A lower bound worked in full for FOO, (3e, 3o)

The model geometry is Cs, with these bond lengths in Å: O1–O2 1.18; O2–F 1.59. Angle: F–O2–O1 111°. H is the Coulomb Hamiltonian of 3 electrons in the 3 natural orbitals of a ²A″ CASSCF/def2-TZVP solution, with 11 inner orbitals (9 a′, 2 a″) kept full.

Orbitals (Cs labels; main atomic weights):
1 (a′): σ(O1–O2); O2 2p 48%, O1 2p 47%
2 (a″): π*(O1–O2); O1 2p 79%, O2 2p 21%
3 (a′): σ*(O1–O2); O1 2p 38%, O2 2p 31%

With E_pq = Σ_σ a†_pσ a_qσ, and leaving out the constant energy of the nuclei and inner orbitals, H = Σ h_pq E_pq + ½ Σ (pq|rs)(E_pq E_rs − δ_qr E_ps). The integrals below, rounded to whole millihartrees (mEh), define this finite model, whose lower bounds say nothing about the continuum. Those not related to them by permutation symmetry are zero.
h₁₁ = −2543, h₂₂ = −1846, h₃₃ = −1419, h₁₃ = 73
(11|11) = 834, (22|22) = 705, (33|33) = 951, (11|22) = 626, (11|33) = 863, (22|33) = 683
(12|12) = 19, (13|13) = 252, (23|23) = 35
(11|13) = 21, (12|23) = −14, (13|22) = −103, (13|33) = 11

Enclose its lowest doublet energy E by a trial state and a certificate short enough to check.

Energy bounds are rounded outwards (lower ones down, upper ones up), and floors on eigenvalues and the certificate's constant are rounded down. Gaps come from the printed energies.

The determinant Φ with occupations |210⟩ has E₀ = 2h₁₁ + h₂₂ + (11|11) + 2(11|22) − (12|12) = −4865. These orthogonal functions have its spin:
E₃₁²Φ/2, with coupling to Φ (13|13) = 252, lies −2h₁₁ + 2h₃₃ − (11|11) + (33|33) − 2(11|22) + 2(22|33) + (12|12) − (23|23) = 2463 above it
On Φ and these, H − E₀ has the lower triangle [0; 252, 2463]. The coefficients 1, −0.1 give E ≤ −4865 − 25.77/1.01 ≤ −4890.51. Full CI, which is numerically exact, gives E ≤ −4890.862, so the correlation energy E₀ − E is 25.862 mEh.

On 3 electrons, H is a sum over pairs of K = (h + h′)/2 + v, where h and h′ act on the pair's two electrons and v is their repulsion. A doublet has on average 1.5 singlet and 1.5 triplet pairs. Each costs at least K's lowest eigenvalue for its spin (the D condition). The normalized pair 11 has 2×(−2543)/2 + 834 = −1709.0, and 12 has (−2543 − 1846)/2 + 626 ± 19. Here are K's blocks, as rounded lower triangles, each with a floor on its eigenvalues that was proved by exact elimination.
Singlet 11, 13, 22, 33: [−1709.0; 81.3, −866.0; 19.0, −19.8, −1141.0; 252.0, 67.2, 35.0, −468.0] ≥ −1763.6
Singlet 12, 23: [−1549.5; −80.5, −914.5] ≥ −1559.6
Triplet 12, 23: [−1587.5; 52.5, −984.5] ≥ −1592.1
Triplet 13: −1370.0
So E ≥ −1.5×1763.6 − 1.5×1592.1 ≥ −5033.6, a gap of 552% of the correlation energy.

Holes give the Q condition. The full shell has the Fock elements F₁₁ = −2543 + 834 + 2×626 − 19 + 2×863 − 252 = 998, F₂₂ = −1846 + 705 + 2×626 − 19 + 2×683 − 35 = 1423, F₃₃ = −1419 + 951 + 2×863 − 252 + 2×683 − 35 = 2337 and F₁₃ = −87, and the energy tr(h + F) = −1050. Its 3 holes have −F for h and the same repulsion, and form 1.5 singlet and 1.5 triplet pairs.
Singlet 11, 13, 22, 33: [−164.0; 91.2, −552.5; 19.0, −19.8, −718.0; 252.0, 77.1, 35.0, −1386.0] ≥ −1441.2
Singlet 12, 23: [−565.5; −73.5, −1162.0] ≥ −1171.0
Triplet 12, 23: [−603.5; 45.5, −1232.0] ≥ −1235.3
Triplet 13: −1056.5
So E ≥ −1050 − 1.5×1441.2 − 1.5×1235.3 ≥ −5064.8, a gap of 673%.

Subtracting squares first does better. Let γ_pq = ⟨E_pq⟩ and Γ_pq,rs = Σ_στ ⟨a†_pσ a†_qτ a_sτ a_rσ⟩ = Γ_qp,sr = Γ_rs,pq in a real state, so that ⟨H⟩ = Σ h_pq γ_pq + ½ Σ (pr|qs) Γ_pq,rs. ‖B‖² is ⟨B†B⟩ summed over any spin components, P†_pq = a†_p↑a†_q↓ + a†_q↑a†_p↓ (one term if p = q), and σ_pq = a†_p σ a_q with Pauli's matrices.
s₁ = ‖P†₁₃ + 0.21P†₁₁ + 0.02P†₃₃‖² = 2.0445 − 1.0441γ₁₁ − 1.0004γ₃₃ − 0.46γ₁₃ + 0.02205Γ₁₁,₁₁ + Γ₁₃,₁₃ + Γ₁₃,₃₁ + 0.0002Γ₃₃,₃₃ + 0.42Γ₁₁,₁₃ + 0.0042Γ₁₁,₃₃ + 0.04Γ₁₃,₃₃
s₂ = ‖σ₁₃ − 0.1σ₃₁ + 0.02σ₂₂‖² = 0.03γ₁₁ + 0.0012γ₂₂ + 3γ₃₃ − 2.02Γ₁₃,₁₃ − 1.01Γ₁₃,₃₁ − 0.0012Γ₂₂,₂₂ + 0.6Γ₁₁,₃₃ − 0.072Γ₁₂,₂₃ − 0.036Γ₁₂,₃₂
s₃ = ‖P†₂₂ + 0.11P†₁₁‖² = 1.0121 − 0.0121γ₁₁ − γ₂₂ + 0.00605Γ₁₁,₁₁ + 0.5Γ₂₂,₂₂ + 0.11Γ₁₁,₂₂

In ⟨H⟩ − 498s₁ − 385s₂ − 135.9s₃, these coefficients change:
constant: −2.0445×498 − 1.0121×135.9 ≥ −1155.71
γ₁₁: −2543 + 1.0441×498 − 0.03×385 + 0.0121×135.9 ≈ −2032.94
γ₂₂: −1846 − 0.0012×385 + 135.9 ≈ −1710.56
γ₃₃: −1419 + 1.0004×498 − 3×385 ≈ −2075.8
γ₁₃: 146 + 0.46×498 = 375.08
Γ₁₁,₁₁: 417 − 0.02205×498 − 0.00605×135.9 ≈ 405.2
Γ₁₃,₁₃: 863 − 498 + 2.02×385 = 1142.7
Γ₁₃,₃₁: 252 − 498 + 1.01×385 = 142.85
Γ₂₂,₂₂: 352.5 + 0.0012×385 − 0.5×135.9 ≈ 285.01
Γ₃₃,₃₃: 475.5 − 0.0002×498 ≈ 475.4
Γ₁₁,₁₃: 42 − 0.42×498 = −167.16
Γ₁₁,₂₂: 19 − 0.11×135.9 ≈ 4.05
Γ₁₁,₃₃: 252 − 0.0042×498 − 0.6×385 ≈ 18.91
Γ₁₂,₂₃: −28 + 0.072×385 = −0.28
Γ₁₂,₃₂: −206 + 0.036×385 = −192.14
Γ₁₃,₃₃: 22 − 0.04×498 = 2.08
Sharing each, unrounded, among its equal moments gives new integrals, and a new K.
Singlet 11, 13, 22, 33: [−1222.55; 14.41, −768.82; 4.05, −19.80, −1140.54; 18.91, 134.08, 35.00, −1125.00] ≥ −1226.86
Singlet 12, 23: [−1226.75; −2.44, −1175.18] ≥ −1226.87
Triplet 12, 23: [−1264.75; 2.16, −1245.18] ≥ −1264.99
Triplet 13: at least −1054.53
So E ≥ −1155.71 − 1.5×1226.87 − 1.5×1264.99 = −4893.50, a gap of 10%, and with the short trial state −4893.50 ≤ E ≤ −4890.51.

What each square buys, with the weights optimized afresh each time:
square | E ≥ with those up to it | E ≥ with all but it
s₁ | −4915.3 | −5017.7
s₂ | −4901.8 | −4915.3
s₃ | −4893.5 | −4901.8

A semidefinite program over all squares of aa, a†a† and a†a (DQG) certifies −4891.054 (a gap of 0.74%, in 0.01 s). Adding T1 and T2′, the sums of two squares of cubic operators whose three-electron terms cancel, gives −4890.863 (exact but for rounding).